Weighted clusters for the spin-1/2 Heisenberg model on a bond-depleted simple cubic lattice, J = (1, 0.2, 0.4, 0.6)

Spins 1/2 sit on an infinite simple cubic lattice with 1/4 of its bonds removed. Its 3D cell has eight sites (A1 to A4, B1 to B4), and A4(0,1,1) is A4 shifted by (0,1,1) cells. Each cell's 18 bonds form four symmetry classes:
class 1, J₁ = 1: A1–A2, A3–A4(0,1,1) (making dimers)
class 2, J₂ = 0.2: A1–A3, A1–A3(−1,0,0), A2–A4, A2–A4(−1,0,0) (making chains)
class 3, J₃ = 0.4: B1–B2, B1–B2(1,0,0), B3–B4, B3–B4(1,0,0) (making chains)
class 4, J₄ = 0.6: A1–B2, A1–B4, A2–B1, A2–B3, A3–B1(0,1,0), A3–B3(0,0,1), A4–B2(1,0,−1), A4–B4(1,−1,0) (making chains)
H = Σ J Sᵢ·Sⱼ counts each bond once, with ħ = 1. Bound the ground-state energy per site, e.

Bounds are rounded outwards (lower ones down, upper ones up). Unless stated otherwise, gaps and percentages come from the printed numbers.

Let c₁, c₂, c₃, c₄ be the means of ⟨S·S⟩ over each class. Then e = 0.25 c₁ + 0.1 c₂ + 0.2 c₃ + 0.6 c₄. Adding angular momenta shows c₁ + 2c₂ ≥ −5/4 on a three-arm star (A1, A2, A3, A3(−1,0,0)), c₁ + 2c₄ ≥ −5/4 on a three-arm star (A1, A2, B2, B4) and 2c₃ + 2c₄ ≥ −3/2 on a four-arm star (B1, A2, B2, A3(0,−1,0), B2(1,0,0)). Multiplying by 0.05, 0.2 and 0.1 and summing gives e ≥ −0.4625.

Any state bounds e from above. These repeat a unit along the given cell vectors, perhaps with commuting or disjoint gates on top, so that interval arithmetic can evaluate them on the infinite lattice.
optimized unit | repeated by | e ≤
eight unentangled spins | (1,0,0) (0,1,0) (0,0,1) | −0.2875 + 10⁻⁶
eight spins with 18 commuting gates exp(−iθSᶻSᶻ), one a bond, in local axes | (1,0,0) (0,1,0) (0,0,1) | −0.3753
one 16-site cluster | (2,0,0) (1,0,1) (0,1,0) | −0.3720
one 16-site cluster joined by two 4-site gates | (2,0,0) (1,0,1) (0,1,0) | −0.3864

For Anderson's cluster bound, spread one cell's total couplings, 2 for c₁, 0.8 for c₂, 1.6 for c₃ and 4.8 for c₄, over the matching terms in a cluster, to make an operator W. Averaged over its symmetry copies, ⟨W⟩ = 8e in the ground state, so e ≥ λ/8 for its lowest eigenvalue λ. The weights can be tuned, and other terms added with weights that cancel over equivalent places, since neither changes that average. These are six of 49 clusters tried with tuned weights, each the best trade-off of bound and simplicity in its size range, except V, picked as a weaker contrast:
I, A1 with four of its five neighbours and two further sites: A1, A2, A3(−1,0,0), B2, B4, B1, B3
II, a hexagon with three of its 15 neighbours: A1, A2, B1, B2(1,0,0), A1(1,0,0), A3, B2, B3, B4
III, a class-4 bond with its seven neighbours and two further sites: A1, B2, A2, B1, A3(−1,0,0), A3, B1(−1,0,0), A4(−1,0,1), B4, A3(−1,−1,0), B3
IV, a class-4 bond with its seven neighbours and four further sites: A1, B2, A2, B1, A3(−1,0,0), A3, B1(−1,0,0), A4(−1,0,1), B4, A2(−1,0,0), A1(−1,0,0), B2(−1,0,0), A3(−1,−1,0)
V, a class-2 bond with seven of its eight neighbours and four further sites: A1, A3, A1(1,0,0), A2, A3(−1,0,0), B1(0,1,0), B3(0,0,1), B2, B4, B1, B3, B2(1,0,0), B4(1,0,0)
VI, a class-1 bond with its eight neighbours and six further sites: A1, A2, A3, A4(−1,0,0), A4, A3(−1,0,0), A1(1,0,0), A2(−1,0,0), B1, B2, B3, B4, B1(−1,0,0), B2(1,0,0), B3(−1,0,0), B4(1,0,0)

The table has certified lower bounds on e, with the number of free weights in brackets. The gap is from a row's best bound to the best trial state's energy, relative to that energy's magnitude, 0.3864.
cluster | sites | bonds by class | equal weights | tuned weights | added pair terms | added four-site terms | gap | seconds
I | 7 | 1+1+2+4 | −0.4671 | −0.4654 (1) | −0.4654 (3) | −0.4654 (11) | 20% | <0.1
II | 9 | 1+2+3+5 | −0.4783 | −0.4410 (7) | −0.4357 (17) | −0.4357 (121) | 13% | 2
III | 11 | 2+2+3+6 | −0.4593 | −0.4258 (9) | −0.4203 (24) | not run | 8.8% | 0.5
IV | 13 | 3+3+3+7 | −0.4519 | −0.4227 (12) | −0.4135 (41) | not run | 7.0% | 8
V | 13 | 1+3+4+8 | −0.4716 | −0.4315 (6) | −0.4267 (18) | not run | 10% | 2
VI | 16 | 1+6+6+8 | −0.4637 | −0.4259 (4) | −0.4240 (10) | not run | 9.7% | 23
On IV, tuned weights close 45% of the gap from −0.4519 and added pair terms 14%. The 13 sites of IV beat the 16 of VI by 0.0105.

Number the sites of IV from 1 to 13. Each row's terms share its weight evenly.
for | terms | equal weight | mean in a ground state of that W | tuned weight
c₁ | 1–3 | 2/3 | −0.308 | 1.69
c₁ | 8–13 | 2/3 | −0.539 | 0.26
c₁ | 10–11 | 2/3 | −0.444 | 0.05
c₂ | 1–5 | 4/15 | −0.227 | 0.42
c₂ | 1–6 | 4/15 | −0.224 | 0.41
c₂ | 5–11 | 4/15 | −0.207 | −0.03
c₃ | 2–4 | 8/15 | −0.311 | 0.43
c₃ | 2–7 | 8/15 | −0.259 | 0.86
c₃ | 7–12 | 8/15 | −0.355 | 0.31
c₄ | 1–2 | 24/35 | −0.314 | 1.92
c₄ | 1–9 | 24/35 | −0.482 | 1.26
c₄ | 2–8 | 24/35 | −0.382 | 0.68
c₄ | 3–4 | 24/35 | −0.592 | 0.16
c₄ | 7–10 | 24/35 | −0.425 | 0.39
c₄ | 7–13 | 24/35 | −0.336 | 0.39
c₄ | 11–12 | 24/35 | −0.511 | 0
Equal weights let c₄ be −0.592 on 3–4 but −0.314 on the equivalent 1–2. Tuning gives these two terms the weights 0.16 and 1.9, and both means become −0.369 in a mixture of the tuned W's lowest states. For total Sᶻ = 1/2, 3/2, 5/2, 7/2, 9/2, W's lowest levels are −3.3810, −3.3810, −3.3662, −3.1474, −2.6461, and no other sector goes below the least of them. With these rounded weights, interval Cholesky factorization proves W ≥ −3.3811, so e ≥ −0.4227.

That optimum still tells apart operators that the lattice makes equivalent. Added terms equalize the sets (a), (b) and (c) in turn, each the best of up to four tried, using nine of the 29 further free weights.
set | added terms | mean just before its turn | weight
(a) | S·S on 1–13 | −0.152 | 0.28
(a) | S·S on 3–8 | −0.240 | −0.17
(a) | S·S on 8–10 | −0.213 | −0.06
(a) | S·S on 11–13 | −0.251 | −0.05
(b) | S·S on 1–11 | 0.148 | −0.33
(b) | S·S on 3–10 | 0.174 | 0.22
(b) | S·S on 5–6 | 0.246 | 0.11
(c) | S·S on 1–7 | 0.174 | −0.54
(c) | S·S on 2–10 | 0.179 | −0.17
(c) | S·S on 4–8 | 0.223 | 0.3
(c) | S·S on 9–10 | 0.197 | 0.21
(c) | S·S on 12–13 | 0.220 | 0.2
The 16 earlier weights are now 1.88, 0.05, 0.07, 0.42, 0.4, −0.02, 0.43, 0.76, 0.41, 1.88, 1.33, 0.57, 0.08, 0.45, 0.46, 0.03. With this rounding, W ≥ −3.3343, so e ≥ −0.4168, a gain of 0.0059. With unrounded weights, the three steps bring 31%, 27% and 42% of the gain. The table's −0.4135 comes from a separate certificate, with all 41 free weights tuned to seven decimals.

The best lower bound is the table's entry for IV with added pair terms, whose certificate isn't printed. So −0.4135 ≤ e ≤ −0.3864, which is 0.0989 to 0.1260 below the unentangled state's −0.2875. Quantum Monte Carlo on 1024 sites at temperature 1/40 gives an uncertified −0.3902 ± 0.0001, 86% of the way from the lower bound to the upper.
uncertified mean | optimum of cluster IV | best trial state | difference × coefficient in e
c₁ | −0.4672 | −0.4666 | 0.0002
c₂ | −0.1822 | −0.1265 | 0.0056
c₃ | −0.3252 | −0.3155 | 0.0019
c₄ | −0.3556 | −0.3234 | 0.0193
The last column adds up to 0.0270, which differs from cluster IV's gap of 0.0271 owing to rounding.

Retuning cluster IV, without added terms, at other values of J₄ gives these bounds, beside its uncertified means:
J₄ | e ≥ | c₁ | c₂ | c₃ | c₄
0 | −0.2930 | −0.73 | −0.11 | −0.50 | −0.0001
0.2 | −0.3097 | −0.67 | −0.16 | −0.47 | −0.16
0.4 | −0.3558 | −0.56 | −0.20 | −0.40 | −0.29
0.8 | −0.5010 | −0.39 | −0.18 | −0.29 | −0.41
1 | −0.5857 | −0.34 | −0.16 | −0.25 | −0.43
1.4 | −0.7653 | −0.27 | −0.13 | −0.20 | −0.46
Used as a trial state at another J₄, the original ground state has energy e + (c₄)(J₄ − 0.6), which can't be below that row's bound. Since e ≤ −0.3864, J₄ = 1.4 gives c₄ ≥ (−0.7653 + 0.3864)/0.8 ≥ −0.474 and J₄ = 0.2 gives c₄ ≤ (−0.3097 + 0.3864)/(−0.4) ≤ −0.191.